A quantum Hall bilayer at total filling 2/3 of the n = 2 Landau level, with Yukawa repulsion

Spin-polarized electrons, half in each of two infinite planes, are confined to the n = 2 Landau level, at total filling ν = 2/3, with no tunnelling. Lengths are in magnetic lengths ℓ, and energies in e²/ℓ. The pair potential is v(r) = exp(−0.4r)/r, with transform v̂(k) = 2π/√(k² + 0.16). The level's form factor is F = 1 − x + (1/8)x², with x = k². Between the layers it is v_o = v(√(r² + d²)), for separations d = 0.4, 1 and 4. We bound ε, the least interaction energy per particle less the uniform mean field, in this projected model.

Bounds are rounded outwards: lower ones and their terms down, and upper ones (the trial states' energies) up. Gaps and percentages come from the printed numbers.

A particle has on average aₘ ≥ 0 partners of relative angular momentum m in its own layer, and bₘ ≥ 0 in the other. The guiding centres Rⱼ have three nonnegative structure factors s = ⟨|Σⱼσⱼ exp(ik·Rⱼ)|²⟩/N, averaged over angles. In s₊, σ = 1 and the mean density's peak is removed; in s₋, σ = ±1 by layer; and in sₓ, σ flips the layer. With [f] = ∫s f exp(−x/2) dx, x = k² and Laguerre's Lₘ(x),

aₘ = 2/3 − 2(−1)ᵐ + ([Lₘ]₊ + [Lₘ]₋)/2, bₘ = 2/3 + ([Lₘ]₊ − [Lₘ]₋)/2, [Lₘ]ₓ = (−1)ᵐ(2 − bₘ).

The last relation holds because swapping a pair's labels is, by the statistics, swapping its positions. Likewise aₘ = 0 for even m. With U_± = F²(v̂ ± v̂_o)/(8π), ε = ε₀ + ([U₊]₊ + [U₋]₋)/2, where ε₀ = −½∫(U₊ + U₋) exp(−x/2) dx = −0.27698, rounded down. Since s ≥ 0, any W ≤ U has [W] ≤ [U], and any Y ≥ 0 has [Y] ≥ 0. A certificate is a W whose moment the constraints bound from below. Interval arithmetic proves each inequality for all x > 0.

d = 0.4.
W₊ = 0.0357L₀ + 0.02215L₂ + 0.0028L₃ + 0.03215L₄ + 0.0038L₅ = 0.0966 − 0.2003x + 0.26145x²/2 − 0.1694x³/6 + 0.05115x⁴/24 − 0.0038x⁵/120 ≤ U₊
W₋ = 0.0247L₀ + 0.01505L₂ + 0.0028L₃ + 0.02175L₄ + 0.0023L₅ = 0.0666 − 0.137x + 0.17695x²/2 − 0.1128x³/6 + 0.03325x⁴/24 − 0.0023x⁵/120 ≤ U₋
Y = 0.0001L₀ ≥ 0

x | 0.5 | 1.2 | 1.3 | 2 | 2.7 | 4 | 5.7 | 7
U₊ | 0.1496 | 0.0001 | 0.0026 | 0.0661 | 0.1387 | 0.1768 | 0.0581 | 0.0020
W₊ | 0.0257 | 0.00004 | 0.0011 | 0.0261 | 0.0618 | 0.0932 | 0.0327 | 0.0009
U₋ | 0.0241 | 0.00003 | 0.0006 | 0.0189 | 0.0452 | 0.0684 | 0.0261 | 0.0010
W₋ | 0.0180 | −0.0001 | 0.0006 | 0.0177 | 0.0425 | 0.0660 | 0.0257 | −0.0013
Y | 0.0001 | 0.0001 | 0.0001 | 0.0001 | 0.0001 | 0.0001 | 0.0001 | 0.0001

So [W₊]₊ + [W₋]₋ − [Y]ₓ = 0.2794 − 0.1932ν + 0.0111b₀ + 0.0071b₂ + 0.0056a₃ + 0.0104b₄ + 0.0061a₅ + 0.0015b₅, and ε ≥ −0.27698 + 0.07530 = −0.20168.

d = 1.
W₊ = 0.0364L₀ + 0.02135L₂ + 0.0058L₃ + 0.03015L₄ + 0.00435L₅ = 0.09805 − 0.20245x + 0.26315x²/2 − 0.1699x³/6 + 0.0519x⁴/24 − 0.00435x⁵/120 ≤ U₊
W₋ = 0.0353L₀ + 0.02055L₂ + 0.0058L₃ + 0.02915L₄ + 0.00435L₅ = 0.09515 − 0.19685x + 0.25635x²/2 − 0.1659x³/6 + 0.0509x⁴/24 − 0.00435x⁵/120 ≤ U₋
Y = 0.0001L₀ ≥ 0

x | 0.5 | 1.2 | 2 | 2.7 | 4 | 6.1 | 6.5 | 9.3
U₊ | 0.1254 | 0.0001 | 0.0523 | 0.1089 | 0.1385 | 0.0218 | 0.0050 | 0.5363
W₊ | 0.0263 | 0.00004 | 0.0264 | 0.0630 | 0.0977 | 0.0197 | 0.0043 | 0.4732
U₋ | 0.0483 | 0.0001 | 0.0327 | 0.0750 | 0.1066 | 0.0185 | 0.0043 | 0.4889
W₋ | 0.0254 | 0.00003 | 0.0257 | 0.0613 | 0.0948 | 0.0180 | 0.0029 | 0.4529
Y | 0.0001 | 0.0001 | 0.0001 | 0.0001 | 0.0001 | 0.0001 | 0.0001 | 0.0001

So [W₊]₊ + [W₋]₋ − [Y]ₓ = 0.305 − 0.1961ν + 0.0012b₀ + 0.0008b₂ + 0.0116a₃ + 0.001b₄ + 0.0087a₅, and ε ≥ −0.27698 + 0.08713 = −0.18985.

d = 4.
W₊ = 0.03705L₀ − 0.00005L₁ + 0.0214L₂ + 0.00655L₃ + 0.03025L₄ + 0.00475L₅ = 0.09995 − 0.20715x + 0.27005x²/2 − 0.17505x³/6 + 0.054x⁴/24 − 0.00475x⁵/120 ≤ U₊
W₋ = 0.03725L₀ + 0.00005L₁ + 0.0215L₂ + 0.00665L₃ + 0.03035L₄ + 0.00485L₅ = 0.10065 − 0.20865x + 0.27205x²/2 − 0.17655x³/6 + 0.0546x⁴/24 − 0.00485x⁵/120 ≤ U₋
Y = 0.0002L₀ − 0.0001L₁ + 0.0001L₂ − 0.0001L₃ + 0.0001L₄ − 0.0001L₅ = 0.0001 + 0.0003x − 0.0006x²/2 + 0.0007x³/6 − 0.0004x⁴/24 + 0.0001x⁵/120 ≥ 0

x | 0.5 | 1.2 | 2.5 | 4 | 6.2 | 8.9 | 14.3 | 14.4
U₊ | 0.0902 | 0.0001 | 0.0793 | 0.1226 | 0.0155 | 0.3326 | 9.884 | 10.27
W₊ | 0.0266 | −0.00004 | 0.0541 | 0.1000 | 0.0148 | 0.2908 | 9.852 | 10.24
U₋ | 0.0835 | 0.0001 | 0.0791 | 0.1225 | 0.0155 | 0.3326 | 9.884 | 10.27
W₋ | 0.0268 | −0.0001 | 0.0543 | 0.1003 | 0.0144 | 0.2915 | 9.852 | 10.24
Y | 0.0002 | 0.0002 | 0.0002 | 0.0006 | 0.0012 | 0.0032 | 0.0856 | 0.0899

So [W₊]₊ + [W₋]₋ − [Y]ₓ = 0.3086 − 0.1999ν + 0.0132a₃ + 0.0096a₅, and ε ≥ −0.27698 + 0.08766 = −0.18932.

Upper bounds come from Hartree–Fock states. In a coherent one every electron is in the layers' even superposition, and in a staggered one each layer has its own shifted copy of the pattern.

State | d = 0.4 | d = 1 | d = 4
coherent uniform occupation | −0.1436 | −0.1213 | −0.0971
coherent stripes | −0.1733 (period 6.1) | −0.1473 (period 6.1) | −0.1149 (period 6.1)
coherent triangular Wigner crystal | −0.1660 (of holes) | −0.1419 (of holes) | −0.1107 (of holes)
coherent triangular crystal of 2-particle bubbles | −0.1762 (of holes) | −0.1497 (of holes) | −0.1166 (of holes)
coherent triangular crystal of 3-particle bubbles | −0.1736 (of holes) | −0.1475 (of holes) | −0.1152 (of holes)
coherent triangular crystal of 4-particle bubbles | −0.1639 (of holes) | −0.1393 (of holes) | −0.1097 (of holes)
staggered stripes | −0.1637 (period 11.3) | −0.1550 (period 6.3) | −0.1551 (period 6.1)
staggered triangular Wigner crystal | −0.1446 | −0.1403 | −0.1378
staggered square Wigner crystal | −0.1493 | −0.1448 | −0.1415
staggered square crystal of 2-particle bubbles | −0.1577 | −0.1584 | −0.1588

Optimized lower bounds follow, first from the pair constraints up to a given m, and last with one group of them left out.

Constraints | d = 0.4 | d = 1 | d = 4 | Time
s ≥ 0 alone | −0.2770 | −0.2770 | −0.2770 | –
m ≤ 1 | −0.2770 | −0.2770 | −0.2770 | 0.2 s
m ≤ 3 | −0.2770 | −0.2770 | −0.2770 | 0.2 s
m ≤ 5 | −0.2013 | −0.1895 | −0.1883 | 0.2 s
m ≤ 7 | −0.2012 | −0.1880 | −0.1857 | 0.4 s
m ≤ 11 | −0.2007 | −0.1873 | −0.1851 | 0.4 s
m ≤ 15 | −0.2006 | −0.1872 | −0.1850 | 0.7 s
m ≤ 19 | −0.2006 | −0.1872 | −0.1850 | 0.9 s
m ≤ 19 without the statistics' zeros | −0.2007 | −0.1875 | −0.1856 | –
m ≤ 18 without aₘ ≥ 0 | −0.2028 | −0.1953 | −0.1948 | –
m ≤ 19 without bₘ ≥ 0 | −0.2075 | −0.1882 | −0.1850 | –
m ≤ 19 without sₓ ≥ 0 | −0.2006 | −0.1872 | −0.1850 | –

With gaps relative to the best trial energy:
At d = 0.4, −0.2006 ≤ ε ≤ −0.1762 (14%).
At d = 1, −0.1872 ≤ ε ≤ −0.1584 (18%).
At d = 4, −0.1850 ≤ ε ≤ −0.1588 (16%).

The first amplitudes at the relaxations' optima are uncertified, and 0 means under 0.0005.

m | 0 | 1 | 2 | 3 | 4 | 5 | 6 | 7
pseudopotential Vₘ in a layer | 0.269 | 0.139 | 0.164 | 0.117 | 0.149 | 0.0806 | 0.0562 | 0.0422
d = 0.4, Vₘ across | 0.205 | 0.131 | 0.126 | 0.106 | 0.101 | 0.0727 | 0.0534 | 0.0408
d = 0.4, aₘ | 0 | 1.27 | 0 | 0 | 0 | 0 | 0 | 2.34
d = 0.4, bₘ | 0 | 1.44 | 0 | 2.09 | 0 | 0 | 3.10 | 0
d = 1, Vₘ across | 0.141 | 0.105 | 0.0921 | 0.0795 | 0.0686 | 0.0557 | 0.0444 | 0.0355
d = 1, aₘ | 0 | 1.17 | 0 | 0 | 0 | 0 | 0 | 2.58
d = 1, bₘ | 0 | 1.45 | 0 | 2.29 | 0 | 0.11 | 2.42 | 0
d = 4, Vₘ across | 0.0272 | 0.0239 | 0.0210 | 0.0186 | 0.0164 | 0.0145 | 0.0128 | 0.0114
d = 4, aₘ | 0 | 1.23 | 0 | 0 | 0 | 0 | 0 | 1.73
d = 4, bₘ | 0 | 0.12 | 2.04 | 2.05 | 0 | 0.36 | 0.35 | 1.31